Beyond T2 with three-electron density matrices: diborane (B₂H₆), (8e, 8o)

The model geometry is D2h, with these bond lengths in Å: B1–H1, B1–H2, B2–H1, B2–H2 1.32; B1–H3, B1–H4, B2–H5, B2–H6 1.20. Angles: B2–H1–B1 83°, H3–B1–H1 109°. Dihedrals: B2–H1–B1–H2 0°, H3–B1–H1–B2 about 113°. H is the Coulomb Hamiltonian of 8 electrons in the 8 natural orbitals of a ¹Ag CASSCF/def2-SVP solution, with 4 inner orbitals (1 ag, 1 b₂g, 1 b₁u, 1 b₃u) kept full. This finite model is defined by its integrals in double precision, and its lower bounds say nothing about the continuum.

Orbitals (D2h labels; main atomic weights):
1 (ag): σ(B–H); H3/H4/H5/H6 1s 53%, B 2s 35%
2 (b₁u): σ(B–H); H3/H4/H5/H6 1s 48%, B 2s 32%
3 (ag): σ(B–H); B 2p 49%, H1/H2 1s 32%
4 (b₂u): σ(B–H); H1/H2 1s 50%, B 2p 48%
5 (b₃g): nonbonding; B 2p 91%
6 (ag): σ*(B–H); H1/H2 1s 61%, B 2p 20%
7 (b₁u): nonbonding; B 2s 45%, B 2p 39%, non-valence 13%
8 (b₂u): σ*(B–H); B 2p 50%, H1/H2 1s 44%

The determinant Φ with occupations |22220000⟩ lies at −52.7778 hartree. E is H's lowest singlet eigenvalue, in millihartree (mEh) from there, and −E will be called the correlation energy. How much of the gap that the two-electron conditions leave do the four three-electron conditions close, and which of them matter?

Energy bounds are rounded outwards (lower ones down, upper ones up). The gaps and percentages that follow come from the printed numbers, except the last sentence's shares, which are rounded to add up to 100%.

⟨H⟩ is linear in the one- and two-electron density matrices (the moments), so its minimum under conditions that every state obeys is a lower bound, here certified in interval arithmetic. The minimizing moments are called the optimum. With annihilators a, occupations n = a†a and their total N, ⟨B†B⟩ ≥ 0 for any linear combination B of monomials aa (D), a†a† (Q) or a†a (G). For aaa (T1) or a†aa (T2), the three-electron terms cancel in ⟨B†B + BB†⟩ ≥ 0. The moments are spin-invariant, and obey the sum rules ⟨X(N − 8)⟩ = ⟨XS_z⟩ = 0 for X = 1 or a†a.

Full CI (468 ¹Ag functions) gives a state Ψ with the leading weights |22220000⟩ 0.968, |22111010⟩ 0.0073, |22202000⟩ 0.0052, |22110101⟩ 0.0045, |22200200⟩ 0.0036, |22020200⟩ 0.0027. Ψ proves E ≤ −52.2654 and is numerically exact, so a lower bound's gap to that is its own slack. With two-electron moments alone:
conditions | E ≥ | gap | gap over −E | seconds
DQG | −60.76 | 8.4946 | 16% | 0.2
DQG+T1 | −55.05 | 2.7846 | 5.3% | 0.5
DQG+T1+T2 | −52.3966 | 0.1312 | 0.25% | 2.5

T1 and T2 each ask only that a sum of two squares be positive. With three-electron moments as further unknowns, each square can be held positive alone: ⟨B†B⟩ ≥ 0 for B of type aaa (D3) and a†a†a† (Q3), which add up to T1, and a†aa (E3) and a†a†a (F3), which add up to T2. The sum rules, now also with X = a†a†aa, tie the 56 electron triples to the 28 pairs. The unknowns grow from 319 to 4,361, and the new conditions are matrices of these sizes, by spatial symmetry.
operators | ag | b₃g | b₁u | b₂u
D3, Q3, spin 1/2 | 43 | 41 | 42 | 42
D3, Q3, spin 3/2 | 11 | 17 | 14 | 14
E3, F3, spin 1/2 | 132 | 124 | 128 | 128
E3, F3, spin 3/2 | 54 | 58 | 56 | 56

Each line below adds some of them to DQG+T1+T2. An eigenvalue is the least value of a condition's mean square over B with coefficients of norm 1, and the last column has those below −10⁻⁵ of the conditions left out, at the optimum found. That optimum is uncertified. Its three-electron moments do not enter ⟨H⟩ and need not be unique, so one violated inequality can sometimes be mended at no cost, even where the whole condition cannot.
added | E ≥ | gap over −E | share of the DQG+T1+T2 gap closed | seconds | eigenvalues
D3 and Q3 | −52.3960 | 0.25% | 0.5% | 91 | E3 −0.00067, F3 −0.00094
E3 | −52.3059 | 0.077% | 69% | 115 | Q3 −0.00014, F3 −0.00027
F3 | −52.3289 | 0.12% | 52% | 123 | D3 −0.00047, E3 −0.00093
E3 and F3 | −52.2776 | 0.023% | 91% | 135 | –
all four | −52.2771 | 0.022% | 91% | 144 | –

With D3 and Q3, the optimum violates F3, for example on orbitals 2, 3, 4 [σ(B–H)] and 5, 7 [nonbonding]. Take B₁ = a†₅↑a†₇↑a₃↓, B₂ = a†₄↑a†₇↑a₇↓ and B₃ = a†₂↑a†₃↑a₅↓.
rounded mean of | Ψ | optimum
B₁†B₁ = n₃↓(1−n₅↑)(1−n₇↑) = n₃↓ − n₃↓n₅↑ − n₃↓n₇↑ + n₃↓n₅↑n₇↑ | 0.976694 | 0.976614
B₂†B₂ = (1−n₄↑)(1−n₇↑)n₇↓ | 0.002488 | 0.002468
B₃†B₃ = (1−n₂↑)(1−n₃↑)n₅↓ | 0.000007 | 0.000019
B₁†B₂ = (1−n₇↑)a†₃↓a†₄↑a₇↓a₅↑ | −0.048562 | −0.048628
B₁†B₃ = a†₃↓a₇↑a₅↑a†₂↑a†₃↑a₅↓ = −a†₂↑a†₃↑a†₃↓a₇↑a₅↓a₅↑ | −0.000271 | 0.001243
B₂†B₃ = a†₇↓a₇↑a₄↑a†₂↑a†₃↑a₅↓ = −a†₂↑a†₃↑a†₇↓a₇↑a₅↓a₄↑ | 0.000016 | 0.000001
For B = B₁ + 18B₂ − 23B₃, the last column gives ⟨B†B⟩ = 0.976614 + 324×0.002468 + 529×0.000019 − 36×0.048628 − 46×0.001243 − 828×0.000001 = −0.022317, against 0.037495 in Ψ. T2 lets this pass, because the optimum's ⟨BB†⟩ is about 519, which makes up for it. Imposing this 3×3 block alone gains next to nothing.

With E3, the optimum violates F3, for example on orbitals 1, 2, 3 [σ(B–H)]. Take B₁ = a†₂↑a†₃↓a₁↓ and B₂ = a†₁↑a†₂↑a₃↑.
rounded mean of | Ψ | optimum
B₁†B₁ = n₁↓(1−n₂↑)(1−n₃↓) = n₁↓ − n₁↓n₂↑ − n₁↓n₃↓ + n₁↓n₂↑n₃↓ | 0.00009 | 0.00010
B₂†B₂ = (1−n₁↑)(1−n₂↑)n₃↑ | 0.00001 | 0.00000
B₁†B₂ = −(1−n₂↑)a†₁↑a†₁↓a₃↓a₃↑ | 0.00000 | −0.00009
In the last column B₂ has a mean square of about zero, which by Cauchy–Schwarz leaves no room for such a cross term. For B = B₁ + B₂, ⟨B†B⟩ = 0.00010 + 0.00000 − 2×0.00009 = −0.00008, against 0.00010 in Ψ. T2 lets this pass, because the optimum's ⟨BB†⟩ is about 0.011, which makes up for it. Imposing this 2×2 block alone gains next to nothing.

With F3, the optimum violates E3, for example on orbitals 5 [nonbonding], 6 [σ*(B–H)] and 7 [nonbonding]. For B = a†₅↓a₇↑a₆↑, B†B = (1−n₅↓)n₆↑n₇↑ = n₆↑n₇↑ − n₅↓n₆↑n₇↑ has the mean 0.00003 in Ψ, but −0.00013 in that optimum. T2 lets this pass, because the optimum's ⟨BB†⟩ is about 0.0075, which makes up for it. Imposing this inequality alone gives E ≥ −52.3287, closing 0.3% of the gap of that rung.

The optima can be compared with Ψ. In this selection, n with no arrow counts both spins, and S is an orbital's spin.
rounded mean of | Ψ | all four | DQG+T1+T2 | DQG
n₁ | 1.998 | 1.998 | 1.998 | 1.995
n₂ | 1.997 | 1.997 | 1.997 | 1.992
n₃ | 1.976 | 1.976 | 1.976 | 1.974
n₄ | 1.965 | 1.965 | 1.964 | 1.963
n₅ | 0.022 | 0.022 | 0.022 | 0.026
n₆ | 0.018 | 0.018 | 0.018 | 0.021
n₇ | 0.014 | 0.014 | 0.014 | 0.017
n₈ | 0.010 | 0.010 | 0.010 | 0.012
a†₅↑a†₅↓a₄↓a₄↑ | −0.071 | −0.071 | −0.071 | −0.084
a†₆↑a†₆↓a₄↓a₄↑ | −0.059 | −0.059 | −0.059 | −0.065
a†₆↑a†₆↓a₃↓a₃↑ | −0.052 | −0.052 | −0.052 | −0.068
S₃·S₄ | −0.007 | −0.007 | −0.007 | −0.004

So −52.2771 ≤ E ≤ −52.2654. The three-electron conditions divide the gap by about 0.1312/0.0117 = 11, for 58 times the run time. What is left is the sum of the certificate's squares in Ψ. In the one found, before rounding, E3 holds 56%, F3 holds 38%, D3 holds 4% and the others 2%.